A one-dimensional cluster A₂B₂ with contact forces

The real line holds two bosons A of mass 1 and two bosons B of mass 1. H = Σpᵢ²/2mᵢ + Σgᵢⱼδ(xᵢ − xⱼ) over six pairs (ħ = 1), where g(AA) = −3, g(AB) = −1 and g(BB) = 1. Is A₂B₂ stable, and where is the bottom E of its spectrum?

Decimal bounds, including those on the margin of stability, are rounded outwards (lower ones down, upper ones up). Percentages come from the printed bounds.

A pair of reduced mass μ has the cusp exp(−κ|x|), with κ = −μg: κ(AA) = 3 × 1/2 = 3/2, κ(AB) = 1 × 1/2 = 1/2 and κ(BB) = −1 × 1/2 = −1/2. So A₂ is bound at −½ × 3/2 × 3 = −9/4 and AB is bound at −½ × 1/2 × 1 = −1/4.

Hall–Post: the internal kinetic energy is the sum of the pairs' relative ones with weights (mᵢ + mⱼ)/4, and each weight divides that pair's energy. Dropping the BB repulsion leaves E ≥ −(9/4)/(1/2) − 4 × (1/4)/(1/2) = −13/2 = −6.5000.

Barta: E is at least the least Hψ/ψ of any positive ψ. The product ψ of the six cusps cancels every δ, and decays in each gap at the rate a = Σκ of the pairs spanning it. With vᵢ = −∂ᵢ ln ψ/mᵢ, the four orderings up to reflection have
ordering | a | v | Hψ/ψ = −Σ½mv² | probability
AABB | 5/2, 2, 1/2 | −5/2, 1/2, 3/2, 1/2 | −25/8 − 1/8 − 9/8 − 1/8 = −9/2 | 5/23
ABAB | 5/2, 2, 1/2 | −5/2, 1/2, 3/2, 1/2 | −25/8 − 1/8 − 9/8 − 1/8 = −9/2 | 5/23
ABBA | 5/2, 2, 5/2 | −5/2, 1/2, −1/2, 5/2 | −25/8 − 1/8 − 1/8 − 25/8 = −13/2 | 1/46
BAAB | 1/2, 2, 1/2 | −1/2, −3/2, 3/2, 1/2 | −1/8 − 9/8 − 9/8 − 1/8 = −5/2 | 25/46
The least value, in ABBA, proves E ≥ −13/2 = −6.5000. The probabilities go as 1/Πa, halved for ABBA and BAAB with no separate mirror image, and averaging gives E ≤ −159/46 ≤ −3.4565.

The v need not be a gradient. Squaring ∂ᵢ + mᵢvᵢ proves E ≥ −max Σ½mv² whenever the separation speeds of two neighbours, before and after their exchange, add up to at least −2g: 6 for AA, 2 for AB and −2 for BB. The optimum rounds to this, with v reversed and negated in mirror images.
ordering | v | Σ½mv²
AABB | −2.32, 0.68, 1.33, 0.33 | 3.8613
ABAB | −2.25, −0.02, 1.33, 0.93 | 3.84835
ABBA | −1.9, 0.5, −0.5, 1.9 | 3.86
BAAB | −1.27, −1.5, 1.5, 1.27 | 3.8629
In AABB, for instance, AA has 2 × 3 = 6, AB has 0.65 + 1.35 = 2 with ABAB and BB has 2 × (−1) = −2. Hence E ≥ −3.8629.

For an upper bound, let the rate in a gap depend freely on the two groups that it separates: a = 2.4 for A–AB₂, 0.89 for B–A₂B, 2 for A₂–B₂ and 2.3 for AB–AB.
ordering | probability | v | Σ½mv² | contacts Σga
AABB | 0.3122 | −2.4, 0.4, 1.11, 0.89 | 3.972 | −7.2 − 2 + 0.89 = −8.31
ABAB | 0.2715 | −2.4, 0.1, 1.41, 0.89 | 4.275 | −2.4 − 2.3 − 0.89 = −5.59
ABBA | 0.0503 | −2.4, 0.1, −0.1, 2.4 | 5.770 | −2.4 + 2.3 − 2.4 = −2.5
BAAB | 0.3660 | −0.89, −1.41, 1.41, 0.89 | 2.780 | −0.89 − 6.9 − 0.89 = −8.68
The unrounded entries give E ≤ −3.7060, and sums of 3, 8 and 24 such functions, with identical particles told apart and then symmetrized, give −3.7354, −3.7511 and −3.7565 (1.0 s).

Against E ≤ −3.7565, relative gaps are 73% for Hall–Post, 73% for Barta and 2.7% for the unrounded v, whose bound is −3.8579 (9 ms). Dropping the BB repulsion lowers that to −4.249. Uncertified, the optimum's multipliers (and the trial state) give probability 0.392 (0.340) to AABB, 0.253 (0.323) to BAAB and 0.285 (0.283) to ABAB, the trial state's three likeliest orderings, while ⟨δ⟩ is 1.61 (1.60) for AA, 0.78 (0.76) for AB and 0.23 (0.35) for BB.

The same bound on the fragments gives thresholds of at least −3.2198 for B + A₂B, −9/4 for A₂ + B₂, −1/2 for AB + AB and at least −0.4445 for A + AB₂. So A₂B₂ is stable, by at least 0.5367, or about 14% of |E|.